Stretching zero-point energy of methyloxirane

Consider the 6 bonds to hydrogen of methyloxirane (SMILES CC1CO1), leaving out all other motion: 1 is C–H (1.101 Å, a = 1.93 Å⁻¹); 2 is C–H (1.103 Å, a = 1.93 Å⁻¹); 3 is C–H (1.102 Å, a = 1.94 Å⁻¹); 4 is C–H (1.101 Å, a = 1.96 Å⁻¹); 5 is C–H (1.099 Å, a = 1.95 Å⁻¹); 6 is C–H (1.099 Å, a = 1.95 Å⁻¹). With Δrᵢ a bond's extension and aᵢ its Morse parameter, let xᵢ = aᵢΔrᵢ ∈ ℝ, pᵢ = −i∂/∂xᵢ and yᵢ = 1 − exp(−xᵢ). Wilson's kinetic matrix and B3LYP/def2-SVP force constants, rounded and without couplings under 0.4%, give symmetric matrices g and f. In cm⁻¹, H = p·gp + y·fy, with

p·gp = 67.5(p₁² + p₂²) + 68.2p₃² + 69.7p₄² + 68.9(p₅² + p₆²) − 3.4p₁p₂ − 3.3p₁p₃ − 3.2p₂p₃ − 4.5p₅p₆,
y·fy = 36000y₁² + 35500y₂² + 35200y₃² + 34300y₄² + 35400y₅² + 35300y₆² + 290y₁y₃ + 370y₂y₃ + 410y₅y₆.

Bound its lowest eigenvalue E. All claims are about this model, not about experiment.

Bounds, including any figure marked "at least", are rounded outwards (lower ones down, upper ones up); within lower bounds, ε and d·η/2 are rounded up, and the bonds' energies down. The percentages below come from the printed numbers.

Uncoupled, each bond would be a Morse oscillator with energy √(gᵢᵢfᵢᵢ) − gᵢᵢ/4, in all 1541.9707 + 1531.1076 + 1532.3499 + 1528.7671 + 1544.5240 + 1542.3166 = 9221.0359. Since |2gᵢⱼpᵢpⱼ| ≤ ε(gᵢᵢpᵢ² + gⱼⱼpⱼ²) for ε = |gᵢⱼ|/√(gᵢᵢgⱼⱼ), and likewise for f, paying for the cross terms leaves the shares (0.949, 0.95, 0.951, 1, 0.967, 0.967) of the gᵢᵢ and (0.995, 0.994, 0.989, 1, 0.994, 0.994) of the fᵢᵢ. So E ≥ 1498.75 + 1488.22 + 1486.41 + 1528.76 + 1514.49 + 1512.32 = 9028.95, and with one quantum in bond 3 the next level is at least 11904.49.

Completing a square with any vector field F(x) gives p·gp ≥ div F − F·g⁻¹F. Take F = N(y − η) for a matrix N with diagonal d, so that div F = Σdᵢ(1 − yᵢ), and put η = f⁻¹d/2. What remains is a quadratic form, and

E ≥ tr N − d·η/2 whenever f − Nᵀg⁻¹N ⪰ 0.

For N = diag(1522.9, 1513.6, 1518.8, 1546.1, 1540.5, 1538.2) that matrix has the pivots 1600, 1030, 6.07, 4.09, 920, 4.23, and E ≥ 9180.1 − 99.07. The choice N = √(gf) makes the matrix vanish. Its trace is half the sum of the harmonic frequencies 3036.4, 3078.7, 3092.4, 3125.0, 3149.2, 3162.7, which before their rounding is at least 9322.242. It has d = (1558.56, 1547.69, 1549.08, 1546.19, 1561.46, 1559.25) and η = (0.0216, 0.0217, 0.0218, 0.0225, 0.0219, 0.0220), whose unrounded values give d·η/2 ≤ 102.131.

From above, take the product of exp(−bᵢ(1 − mᵢ)xᵢ + bᵢyᵢ), with b = (23.09, 22.93, 22.72, 22.18, 22.67, 22.63) and means ⟨y⟩ = m = (0.0216, 0.0217, 0.0218, 0.0225, 0.0219, 0.022). Its energy is 4559.32 (kinetic) + 4560.05 (variances) + 102.18 (m·fm). Ritz's method multiplies it by polynomials in y. Each distance below is to the best opposite bound, 9220.122874 or 9220.122876, relative to the anharmonic correction 102.131.

method | bound | distance | time
N diagonal | ≥ 9081.03 | 136% | 30 ms
N on bonds that meet (14 entries) | ≥ 9220.111 | 0.012% | 30 ms
N full (36 entries) | ≥ 9220.111 | 0.012% | 7 ms
degree 0 (1 function) | ≤ 9221.6 | 1.4% | 40 ms
degree 2 (28 functions) | ≤ 9220.145 | 0.022% | 50 ms
degree 4 (210 functions) | ≤ 9220.122908 | 3.3×10⁻⁵% | 60 ms
degree 6 (924 functions) | ≤ 9220.122876 | 2.0×10⁻⁶% | 70 ms

Temple's inequality, with the variance 0.002016 at degree 6 and the next level's bound 11904.49, gives E ≥ 9220.122874. That beats the full N. So 9220.122874 ≤ E ≤ 9220.122876 for methyloxirane, and the uncoupled value is too high by at least 0.91.

Forcing some entries of N to zero, and maximizing its trace again, shows what the 5 kinds of pair with the largest |NᵢⱼNⱼᵢ| are worth; the loss is the fall in the lower bound. Couplings are relative to the geometric mean of the diagonal, and the correlation of the y's is the Ritz state's.

pairs | bonds | in g | in f | correlation | loss
(5,6) | C–H, C–H | −0.033 | 0.006 | −0.019 | 41
(1,2) | C–H, C–H | −0.025 | 0 | −0.013 | 38
(1,3) | C–H, C–H | −0.024 | 0.004 | −0.014 | 31
(2,3) | C–H, C–H | −0.024 | 0.005 | −0.014 | 28
(1,4) | C–H, C–H | 0 | 0 | 0.000 | <0.3

For other masses, recalculate the full N, and the Ritz value at degree 6 with b and m adapted to the new g. A deuteron on bond 1 makes g₁₁ = 36.37 and 8812.981 ≤ E ≤ 8812.994. A deuteron on bond 2 makes g₂₂ = 36.37 and 8815.866 ≤ E ≤ 8815.879. A deuteron on bond 3 makes g₃₃ = 36.75 and 8815.575 ≤ E ≤ 8815.588. A deuteron on bond 4 makes g₄₄ = 37.6 and 8817.585 ≤ E ≤ 8817.597. A deuteron on bond 5 makes g₅₅ = 37.12 and 8812.318 ≤ E ≤ 8812.331. A deuteron on bond 6 makes g₆₆ = 37.12 and 8812.905 ≤ E ≤ 8812.918. In this model deuterium therefore prefers bond 5 (C–H), by at least 0.57 cm⁻¹.

Gaps and ratios use the printed bounds unless stated. Intermediate decimals and uncertified values are each rounded from full precision. The final lower bound is from Temple's inequality.